Weighted clusters for the spin-1/2 J–Q model on a bond-depleted simple cubic lattice, J = (1, 0.4, 1), Q = 5

Spins 1/2 sit on an infinite simple cubic lattice with 2/7 of its bonds removed. Its 3D cell has seven sites (A, B1 to B6), and B3(−1,−1,−1) is B3 shifted by (−1,−1,−1) cells. Each cell's 15 bonds form three symmetry classes:
class 1, J₁ = 1: B1–B2, B1–B3(−1,−1,−1), B2–B3(0,−1,−1), B4–B5, B4–B6(−1,0,0), B5–B6 (making chains)
class 2, J₂ = 0.4: A–B1, A–B2(0,0,1), A–B3, A–B4(0,−1,0), A–B5, A–B6(0,0,1) (making six-arm stars)
class 3, J₃ = 1: B1–B6(−1,−1,0), B2–B5, B3–B4 (making dimers)
H = Σ J Sᵢ·Sⱼ − Q Σ R counts each bond once, with Q = 5 and ħ = 1. Each cell has a term R on the rings A–B1–B2–B5, A–B1–B6(−1,−1,0)–B4(0,−1,0), A–B2(0,0,1)–B3(0,−1,0)–B4(0,−1,0), A–B2(0,0,1)–B5(0,0,1)–B6(0,0,1), A–B3–B1(1,1,1)–B6(0,0,1) and A–B3–B4–B5. On a ring 1–2–3–4, R = Π₁₂Π₃₄ + Π₁₄Π₂₃, with the singlet projector Πᵢⱼ = 1/4 − Sᵢ·Sⱼ. Bound the ground-state energy per site, e.

Bounds are rounded outwards (lower ones down, upper ones up). Unless stated otherwise, gaps and percentages come from the printed numbers.

Let c₁, c₂, c₃ be the means of ⟨S·S⟩ over each class and r that of ⟨R⟩ over the rings. Then e = (6/7)c₁ + (12/35)c₂ + (3/7)c₃ − (30/7)r. One bond has S·S = −3/4, 1/4 at total spin 0, 1, with levels −0.75, 0.25 in classes 1 and 3; −0.3, 0.1 in class 2. R lies between 0 and 3/2. Term by term, e ≥ −(9/7) × 0.75 − (6/7) × 0.3 − (6/7) × 7.5 = −7.6500.

Any state bounds e from above. These repeat a unit along the given cell vectors, perhaps with commuting or disjoint gates on top, so that interval arithmetic can evaluate them on the infinite lattice.
optimized unit | repeated by | e ≤
14 unentangled spins | (1,1,0) (1,0,1) (0,1,1) | −2.55 + 10⁻⁶
one 14-site cluster | (1,1,0) (1,0,1) (0,1,1) | −3.4012
two 14-site clusters joined by five 4-site gates | (2,1,1) (1,0,−1) (1,−1,0) | −3.5868

For Anderson's cluster bound, spread one cell's total couplings, 6 for c₁, 2.4 for c₂, 3 for c₃ and −30 for r, over the matching terms in a cluster, to make an operator W. Averaged over its symmetry copies, ⟨W⟩ = 7e in the ground state, so e ≥ λ/7 for its lowest eigenvalue λ. The weights can be tuned, and other terms added with weights that cancel over equivalent places, since neither changes that average. These are five of 46 clusters tried with tuned weights, each the best trade-off of bound and simplicity in its size range, except V, picked as a weaker contrast:
I, B1 with its four neighbours and one further site: B1, A, B2, B3(−1,−1,−1), B6(−1,−1,0), B5
II, B1 with its four neighbours and three further sites: B1, A, B2, B3(−1,−1,−1), B6(−1,−1,0), A(−1,−1,−1), B4(0,−1,0), B5
III, a square with seven of its ten neighbours: A, B1, B2, B5, B3, B4, B4(0,−1,0), B6(−1,−1,0), A(0,0,−1), B6, B2(0,0,1)
IV, a square with nine of its ten neighbours: A, B1, B2, B5, B3, B4, B4(0,−1,0), B6(−1,−1,0), A(0,0,−1), B6, B3(0,−1,−1), B2(0,0,1), B6(0,0,1)
V, A with its six neighbours and six further sites: A, B1, B3, B5, B2(0,0,1), B4(0,−1,0), B6(0,0,1), B2, B4, B3(0,−1,0), B5(0,0,1), B6(−1,−1,0), B1(1,1,1)

The table has certified lower bounds on e, with the number of free weights in brackets. The gap is from a row's best bound to the best trial state's energy, relative to 3.0511, that state's depth below the infinite-temperature energy −15/28.
cluster | sites | bonds by class | equal weights | tuned weights | added pair terms | added four-site terms | gap | seconds
I | 6 | 2+2+2 | −6.9315 | −5.0652 (3) | −5.0453 (5) | none free | 48% | <0.1
II | 8 | 3+5+2 | −5.6105 | −4.7269 (9) | −4.6946 (14) | −4.6838 (35) | 36% | 0.3
III | 11 | 4+7+3 | −5.5373 | −4.4171 (14) | −4.3043 (32) | not run | 24% | 2
IV | 13 | 5+8+3 | −5.4706 | −4.2623 (16) | −4.1450 (47) | not run | 18% | 9
V | 13 | 6+6+6 | −4.4520 | none free | none free | none free | 28% | 0.3
On IV, tuned weights close 64% of the gap from −5.4706 and added pair terms 6.2%. The 11 sites of III beat the 13 of V by 0.1477.

Number the sites of III from 1 to 11. Each row's terms share its weight evenly.
for | terms | equal weight | mean in a ground state of that W | tuned weight
c₁ | 2–3 | 1.5 | −0.312 | −3.1
c₁ | 4–6 | 1.5 | −0.110 | 5
c₁ | 4–10 | 1.5 | −0.207 | 7.7
c₁ | 7–8 | 1.5 | −0.701 | −3.6
c₂ | 1–2 | 12/35 | −0.585 | −2.4
c₂ | 1–4 | 12/35 | −0.312 | 4.5
c₂ | 1–5 | 12/35 | −0.101 | −1.1
c₂ | 1–7 | 12/35 | −0.190 | 2.1
c₂ | 1–11 | 12/35 | −0.006 | 7.7
c₂ | 3–9 | 12/35 | −0.221 | −2.5
c₂ | 9–10 | 12/35 | −0.694 | −5.9
c₃ | 2–8 | 1 | −0.205 | −2.4
c₃ | 3–4 | 1 | −0.576 | 11.8
c₃ | 5–6 | 1 | −0.731 | −6.4
r | 1–2–3–4 | −7.5 | 1.305 | −6.4
r | 1–2–8–7 | −7.5 | 1.247 | −5.3
r | 1–5–6–4 | −7.5 | 0.799 | −12
r | 9–3–4–10 | −7.5 | 1.253 | −6.3
Equal weights let r be 0.799 on 1–5–6–4 but 1.305 on the equivalent 1–2–3–4. Tuning gives these two terms the weights −12 and −6.4, and both means become 0.899 in a mixture of the tuned W's lowest states. For total Sᶻ = 1/2, 3/2, 5/2, 7/2, 9/2, W's lowest levels are −30.9209, −30.6379, −29.9102, −28.5602, −15.6100, and no other sector goes below the least of them. With these rounded weights, interval Cholesky factorization proves W ≥ −30.9209, so e ≥ −4.4173. The table's −4.4171 comes from a separate certificate, with the weights tuned to seven decimals.

That optimum still tells apart operators that the lattice makes equivalent. Added terms equalize the sets (a), (b) and (c) in turn, each the best of up to four tried, using ten of the 18 further free weights.
set | added terms | mean just before its turn | weight
(a) | S·S on 2–4 | 0.155 | −7.69
(a) | S·S on 2–7 | 0.217 | 2.06
(a) | S·S on 3–10 | 0.220 | 4.95
(a) | S·S on 4–5 | 0.178 | −0.97
(a) | S·S on 7–11 | 0.234 | 1.65
(b) | S·S on 1–3 | 0.183 | 2.58
(b) | S·S on 1–6 | 0.222 | 2.85
(b) | S·S on 1–8 | 0.177 | 0.27
(b) | S·S on 4–9 | 0.152 | −5.7
(c) | S·S on 2–5 | 0.155 | −0.67
(c) | S·S on 2–11 | 0.190 | 0.78
(c) | S·S on 4–7 | 0.124 | −2.18
(c) | S·S on 5–11 | 0.209 | 2.07
The 18 earlier weights are now −5.12, 5.06, 8.9, −2.84, −1.4, 6.63, −1.01, 3.23, 8.32, −6.31, −7.06, −1.58, 11.66, −7.08, −5.6, −4.47, −12.45, −7.48. With this rounding, W ≥ −30.2070, so e ≥ −4.3153, a gain of 0.102. With unrounded weights, the three steps bring 54%, 28% and 18% of the gain. The table's −4.3043 comes from a separate certificate, with all 32 free weights tuned to seven decimals.

The best lower bound is the table's entry for IV with added pair terms, whose certificate isn't printed. So −4.1450 ≤ e ≤ −3.5868, which is 1.0368 to 1.5950 below the unentangled state's −2.55. Diagonalizing 14 sites with periods (1,1,0) (1,0,1) (0,1,1) gives an uncertified −3.9751.
uncertified mean | optimum of cluster IV | best trial state | difference × coefficient in e
c₁ | −0.2926 | −0.2359 | 0.0486
c₂ | −0.2800 | −0.2739 | 0.0021
c₃ | −0.4430 | −0.4536 | −0.0045
r | 0.8419 | 0.7225 | 0.5117
The last column adds up to 0.5579, which differs from cluster IV's gap of 0.5582 owing to rounding.

Retuning cluster IV, without added terms, at other values of Q gives these bounds, beside its uncertified means:
Q | e ≥ | c₁ | c₂ | c₃ | r
2 | −2.0391 | −0.32 | −0.30 | −0.44 | 0.86
3 | −2.7788 | −0.31 | −0.30 | −0.44 | 0.86
4 | −3.5202 | −0.31 | −0.29 | −0.44 | 0.87
6 | −5.0050 | −0.30 | −0.29 | −0.45 | 0.87
7 | −5.7479 | −0.30 | −0.29 | −0.45 | 0.87
9 | −7.2342 | −0.30 | −0.29 | −0.45 | 0.87
Used as a trial state at another Q, the original ground state has energy e + (−(6/7)r)(Q − 5), which can't be below that row's bound. Since e ≤ −3.5868, Q = 9 gives r ≤ (−7.2342 + 3.5868)/(−24/7) ≤ 1.064 and Q = 2 gives r ≥ (−2.0391 + 3.5868)/(18/7) ≥ 0.601.